Anticommuting sets for the transverse-field Ising model on an open ladder of three rungs

Each site has a spin ½ with Pauli matrices X, Y, Z, and a string is a product of these. Enclose the lowest eigenvalue E₀ of
  (a) H = Z₁Z₂ + Z₁Z₃ + Z₂Z₄ + Z₃Z₄ + Z₃Z₅ + Z₄Z₆ + Z₅Z₆ − 4X₁ − 4X₂ − 4X₃ − 4X₄ − 4X₅ − 4X₆
  (b) H = −3Z₁Z₂ − Z₁Z₃ − Z₂Z₄ − 3Z₃Z₄ − Z₃Z₅ − Z₄Z₆ − 3Z₅Z₆ − 3X₁ − 3X₂ − X₃ − X₄ − 3X₅ − 3X₆

Bounds are rounded outwards (lower ones down, upper ones up). Percentages come from the rounded numbers as printed.

(a) Giving each term its own lowest eigenvalue, E₀ ≥ −31. These terms anticommute:
  Z₁Z₂ with X₁, X₂
  Z₁Z₃ with X₁, X₃
  Z₂Z₄ with X₂, X₄
  Z₃Z₄ with X₃, X₄
  Z₃Z₅ with X₃, X₅
  Z₄Z₆ with X₄, X₆
  Z₅Z₆ with X₅, X₆
A sum Σ aP of mutually anticommuting strings squares to Σ a², so it is at least −√(Σ a²). Splitting the terms into such groups,
  −4X₁ + Z₁Z₂ ≥ −√(16 + 1) = −√17
  −4X₂ + Z₂Z₄ ≥ −√(16 + 1) = −√17
  −4X₃ + Z₁Z₃ ≥ −√(16 + 1) = −√17
  −4X₄ + Z₃Z₄ ≥ −√(16 + 1) = −√17
  −4X₅ + Z₃Z₅ ≥ −√(16 + 1) = −√17
  −4X₆ + Z₄Z₆ ≥ −√(16 + 1) = −√17
  Z₅Z₆ ≥ −1
and E₀ ≥ −1 − 6√17 ≥ −25.7387.

Putting a = ⟨P⟩ gives Σ⟨P⟩² ≤ 1 on any such set. These inequalities can be added with weights, even where the sets overlap. The weighted sets
  1 × {Z₁Z₂, X₁}
  4 × {Z₁Z₂, X₂}
  4 × {Z₁Z₃, X₁}
  1 × {Z₂Z₄, X₂}
  3 × {Z₂Z₄, X₄}
  2 × {Z₃Z₄, X₃}
  2 × {Z₃Z₄, X₄}
  3 × {Z₃Z₅, X₃}
  1 × {Z₃Z₅, X₅}
  4 × {Z₄Z₆, X₆}
  4 × {Z₅Z₆, X₅}
  1 × {Z₅Z₆, X₆}
add up to 5⟨Z₁Z₂⟩² + 4⟨Z₁Z₃⟩² + 4⟨Z₂Z₄⟩² + 4⟨Z₃Z₄⟩² + 4⟨Z₃Z₅⟩² + 4⟨Z₄Z₆⟩² + 5⟨Z₅Z₆⟩² + 5⟨X₁⟩² + 5⟨X₂⟩² + 5⟨X₃⟩² + 5⟨X₄⟩² + 5⟨X₅⟩² + 5⟨X₆⟩² ≤ 30. By Cauchy–Schwarz, with each squared coupling divided by its coefficient in that sum,
  ⟨H⟩² ≤ 30·(1/5 + 1/4 + 1/4 + 1/4 + 1/4 + 1/4 + 1/5 + 16/5 + 16/5 + 16/5 + 16/5 + 16/5 + 16/5) = 1251/2,
so E₀ ≥ −3√278/2 ≥ −25.0100.

For an upper bound, take these blocks side by side (unnormalized, with Z = 1 on ↑):
  5|↑↑↑⟩ + 6|↑↑↓⟩ + 6|↑↓↑⟩ + 7|↑↓↓⟩ + 7|↓↑↑⟩ + 6|↓↑↓⟩ + 6|↓↓↑⟩ + 5|↓↓↓⟩ on sites 1, 2 and 3, with ⟨X₁⟩ = 71/73, ⟨X₂⟩ = ⟨X₃⟩ = 72/73, ⟨Z₂⟩ = ⟨Z₃⟩ = 0, ⟨Z₁Z₂⟩ = ⟨Z₁Z₃⟩ = −12/73
  5|↑↑↑⟩ + 7|↑↑↓⟩ + 6|↑↓↑⟩ + 6|↑↓↓⟩ + 6|↓↑↑⟩ + 6|↓↑↓⟩ + 7|↓↓↑⟩ + 5|↓↓↓⟩ on sites 4, 5 and 6, with ⟨X₄⟩ = ⟨X₅⟩ = 72/73, ⟨Z₄⟩ = ⟨Z₅⟩ = 0, ⟨X₆⟩ = 71/73, ⟨Z₄Z₆⟩ = ⟨Z₅Z₆⟩ = −12/73
A term's mean is the product of its parts' means in the blocks. This gives ⟨H⟩ = −12/73 − 12/73 − 12/73 − 12/73 − 4·(71/73) − 4·(72/73) − 4·(72/73) − 4·(72/73) − 4·(72/73) − 4·(71/73) = −1768/73 ≤ −24.2191.

Hence −25.0100 ≤ E₀ ≤ −24.2191, a gap of 3.3% of the trial energy's depth below the spectrum's mean (at 0). Numerically (uncertified) E₀ ≈ −24.4508, so the lower bound has 71% of the slack. In the numerical ground state the sets have Σ⟨P⟩² ≈ 0.98, 0.98, 0.98, 0.98, 0.97, 0.97, 0.97, 0.97, 0.98, 0.98, 0.98, 0.98. Equality in the bound would need, among other things, ⟨Z₁Z₃⟩ ≈ −0.30, ⟨Z₂Z₄⟩ ≈ −0.30 and ⟨Z₃Z₅⟩ ≈ −0.30, where that state has −0.13, −0.13 and −0.13.

(b) Term by term, E₀ ≥ −27. Grouping the terms,
  −3X₁ − 3Z₁Z₂ ≥ −√(9 + 9) = −3√2
  −3X₂ − Z₂Z₄ ≥ −√(9 + 1) = −√10
  −X₃ − Z₁Z₃ ≥ −√(1 + 1) = −√2
  −X₄ − 3Z₃Z₄ ≥ −√(1 + 9) = −√10
  −3X₅ − Z₃Z₅ ≥ −√(9 + 1) = −√10
  −3X₆ − 3Z₅Z₆ ≥ −√(9 + 9) = −3√2
  −Z₄Z₆ ≥ −1
and E₀ ≥ −1 − 7√2 − 3√10 ≥ −20.3864.

The weighted sets
  3 × {Z₁Z₂, X₁}
  3 × {Z₁Z₂, X₂}
  2 × {Z₁Z₃, X₁}
  2 × {Z₂Z₄, X₂}
  2 × {Z₃Z₄, X₃}
  2 × {Z₃Z₄, X₄}
  2 × {Z₃Z₅, X₅}
  2 × {Z₄Z₆, X₆}
  3 × {Z₅Z₆, X₅}
  3 × {Z₅Z₆, X₆}
add up to 6⟨Z₁Z₂⟩² + 2⟨Z₁Z₃⟩² + 2⟨Z₂Z₄⟩² + 4⟨Z₃Z₄⟩² + 2⟨Z₃Z₅⟩² + 2⟨Z₄Z₆⟩² + 6⟨Z₅Z₆⟩² + 5⟨X₁⟩² + 5⟨X₂⟩² + 2⟨X₃⟩² + 2⟨X₄⟩² + 5⟨X₅⟩² + 5⟨X₆⟩² ≤ 24. By Cauchy–Schwarz,
  ⟨H⟩² ≤ 24·(9/6 + 1/2 + 1/2 + 9/4 + 1/2 + 1/2 + 9/6 + 9/5 + 9/5 + 1/2 + 1/2 + 9/5 + 9/5) = 1854/5,
so E₀ ≥ −19.2562.

For an upper bound, take these blocks side by side:
  5|↑↑⟩ + 2|↑↓⟩ + 2|↓↑⟩ + 2|↓↓⟩ on sites 1 and 2, with ⟨X₁⟩ = ⟨X₂⟩ = 28/37, ⟨Z₁⟩ = ⟨Z₂⟩ = ⟨Z₁Z₂⟩ = 21/37
  7|↑↑⟩ + |↑↓⟩ + |↓↑⟩ on sites 3 and 4, with ⟨X₃⟩ = ⟨X₄⟩ = 14/51, ⟨Z₃⟩ = ⟨Z₄⟩ = 49/51, ⟨Z₃Z₄⟩ = 47/51
  5|↑↑⟩ + 2|↑↓⟩ + 2|↓↑⟩ + 2|↓↓⟩ on sites 5 and 6, with ⟨X₅⟩ = ⟨X₆⟩ = 28/37, ⟨Z₅⟩ = ⟨Z₆⟩ = ⟨Z₅Z₆⟩ = 21/37
This gives ⟨H⟩ = −3·(21/37) − (21/37)·(49/51) − (21/37)·(49/51) − 3·(47/51) − (49/51)·(21/37) − (49/51)·(21/37) − 3·(21/37) − 3·(28/37) − 3·(28/37) − 14/51 − 14/51 − 3·(28/37) − 3·(28/37) ≤ −17.9814.

Hence −19.2562 ≤ E₀ ≤ −17.9814, a gap of 7.1% of the trial energy's depth below the spectrum's mean (at 0). Numerically E₀ ≈ −18.1673, so the lower bound has 85% of the slack. In the ground state the sets have Σ⟨P⟩² ≈ 0.90, 0.90, 0.88, 0.88, 0.96, 0.96, 0.88, 0.88, 0.90, 0.90. Equality in the bound would need, among other things, ⟨X₃⟩ ≈ 0.62, ⟨X₄⟩ ≈ 0.62 and ⟨Z₁Z₂⟩ ≈ 0.62, where that state has 0.39, 0.39 and 0.55.